The monomer–dimer gas on a two-dimensional net with coordination 4 and 6

The infinite net has sites A, B and C in each cell (r₁,r₂). The bonds are A–A(0,1), A–B(1,0), A–B(1,−1), A–C, A–C(0,−1), B–C, B–C(0,−1), C–C(0,1) and their translates, where a bare letter means cell 0. Dimers cover bonds, no two sharing a site, with activity z = 1/2. Bound the pressure p = lim (ln Z)/N per site.

Bounds are rounded outwards (lower ones down, upper ones up). Gaps and percentages come from the printed numbers.

By Heilmann–Lieb the matching polynomial's roots are real, with squares x ≤ 4(6 − 1) = 20. So p is the mean of g(x) = ½ ln(1 + (1/2)x), whose derivatives alternate in sign. By Godsil, ⟨xᵏ⟩ counts closed walks of length 2k on the tree of self-avoiding paths.

From A or C, the paths of 1, 2, … steps number 6, 26, 104, 416, 1638, and the closed walks of 2, 4, … steps 6, 6² + 4×5 + 2×3 = 62, 6³ + 2×6×26 + 4×5² + 2×3² + 104 = 750, then 9782 and 133320.
From B, the paths of 1, 2, … steps number 4, 20, 88, 344, 1344, and the closed walks of 2, 4, … steps 4, 4² + 4×5 = 36, 4³ + 2×4×20 + 4×5² + 88 = 412, then 5244 and 70676.
With four rings of 3 bonds per cell, the mean first departs from that on the tree of all non-reversing paths at k = 3: 1936/3 − 6×4/3 = 1912/3.

For k = 0, 1, …, the moments mₖ = ⟨xᵏ⟩ begin 1, 16/3, 160/3, 1912/3, 24808/3, 337316/3, 4726972/3, 22551000. The means of (20 − x)xᵏ begin 44/3, 160/3, 1288/3, 13432/3, 52948, 673116.

A Gauss, Radau or Lobatto rule replaces the spectrum by a few weighted nodes with the same moments up to order K, fixing none, one or both ends of x's range as nodes. The others are the roots of a polynomial that is orthogonal under the weight which vanishes at those ends. The rule integrates a Hermite interpolant of g, whose remainder has one sign, so rules with a node at 0 give lower bounds and the others upper bounds.
K = 1: Lobatto gives (11/15) g(0) + (4/15) g(20), so p ≥ 0.319.
   Gauss gives g(16/3), so p ≤ 0.650.
K = 2: Radau gives (7/15) g(0) + (8/15) g(10), so p ≥ 0.477.
   Radau gives (121/135) g(40/11) + (14/135) g(20) ≈ 0.4643 + 0.1243, so p ≤ 0.589.
K = 3: Lobatto gives (971/2415) g(0) + 0.5544 g(161/20) + (52/1195) g(20) ≈ 0 + 0.4475 + 0.0522, so p ≥ 0.499.
   Gauss, from the roots of 28x² − 397x + 624, gives 0.66600 g(1.8004) + 0.3340 g(12.38) ≈ 0.2138 + 0.3294, so p ≤ 0.544.
K = 4: Radau, from the roots of 26x² − 474x + 1633, gives 0.30108 g(0) + 0.46465 g(4.612) + 0.234266 g(13.6190) ≈ 0 + 0.2778 + 0.2407, so p ≥ 0.518.
   Radau, from the roots of 971x² − 12029x + 15318, gives 0.6078 g(1.441) + 0.3741 g(10.95) + 0.01808 g(20) ≈ 0.165 + 0.349 + 0.022, so p ≤ 0.536.
K = 5: Lobatto, from the roots of 15318x² − 253582x + 755389, gives 0.2734 g(0) + 0.447108 g(3.89557) + 0.27207 g(12.659) + 0.007373 g(20) ≈ 0 + 0.24167 + 0.27097 + 0.00884, so p ≥ 0.5214.
   Gauss, from the roots of 1770x³ − 39458x² + 213107x − 160224, gives 0.48802 g(0.89385) + 0.33589 g(7.0655) + 0.1761 g(14.33) ≈ 0.09015 + 0.25382 + 0.18489, so p ≤ 0.5289.
K = 6: Radau, from the roots of 100140x³ − 2643714x² + 19555616x − 34899407, gives 0.22288 g(0) + 0.38497 g(2.621) + 0.25440 g(8.990) + 0.13775 g(14.79) ≈ 0 + 0.1612 + 0.2167 + 0.1465, so p ≥ 0.5244.
   Radau, from the roots of 6196790x³ − 127901904x² + 619221851x − 399389252, gives 0.4533 g(0.7599) + 0.3354 g(6.200) + 0.2083 g(13.68) + 0.002992 g(20) ≈ 0.0730 + 0.2366 + 0.2145 + 0.0036, so p ≤ 0.5277.

Gaps are relative to the last row's midpoint, p ≈ 0.526, and K = 9 is skipped.
K | p ≥ | p ≤ | gap/p
6 | 0.5244 | 0.5277 | 0.63%
7 | 0.5249 | 0.5265 | 0.30%
8 | 0.52554 | 0.52619 | 0.12%
10 | 0.52575 | 0.52589 | 0.027%
11 | 0.525778 | 0.525839 | 0.012%
These rules and 11 exact moments took 0.8 s. The Mayer series begins 4/3 − 10/3 + 239/18 − 3101/48 ≈ −53.33, with growing terms. At K = 8, knowing only x ≤ 40 gives p ≤ 0.52630, and having no ceiling p ≤ 0.52641, which multiply the gap by 1.2 and 1.3.

The covered share of the sites is ρ = ⟨zx/(1 + zx)⟩. Its derivatives in x alternate too, and the rules without the top node are Padé approximants. These are the first few.
ρ ≤ 16z/(3 + 16z) ≤ 0.7273
ρ ≥ 16z/(3 + 30z) ≥ 0.4444
ρ ≤ (448z + 1872z²)/(84 + 1191z + 1872z²) ≤ 0.6031
ρ ≥ (416z + 3424z²)/(78 + 1422z + 4899z²) ≥ 0.5283
ρ ≤ (28320z + 348128z² + 480672z³)/(5310 + 118374z + 639321z² + 480672z³) ≤ 0.5671
K = 11 gives 0.55404 ≤ ρ ≤ 0.55454. The Bethe approximation, which ignores rings, gives p ≈ 0.5274, and that lies 0.30% of p above the upper bound.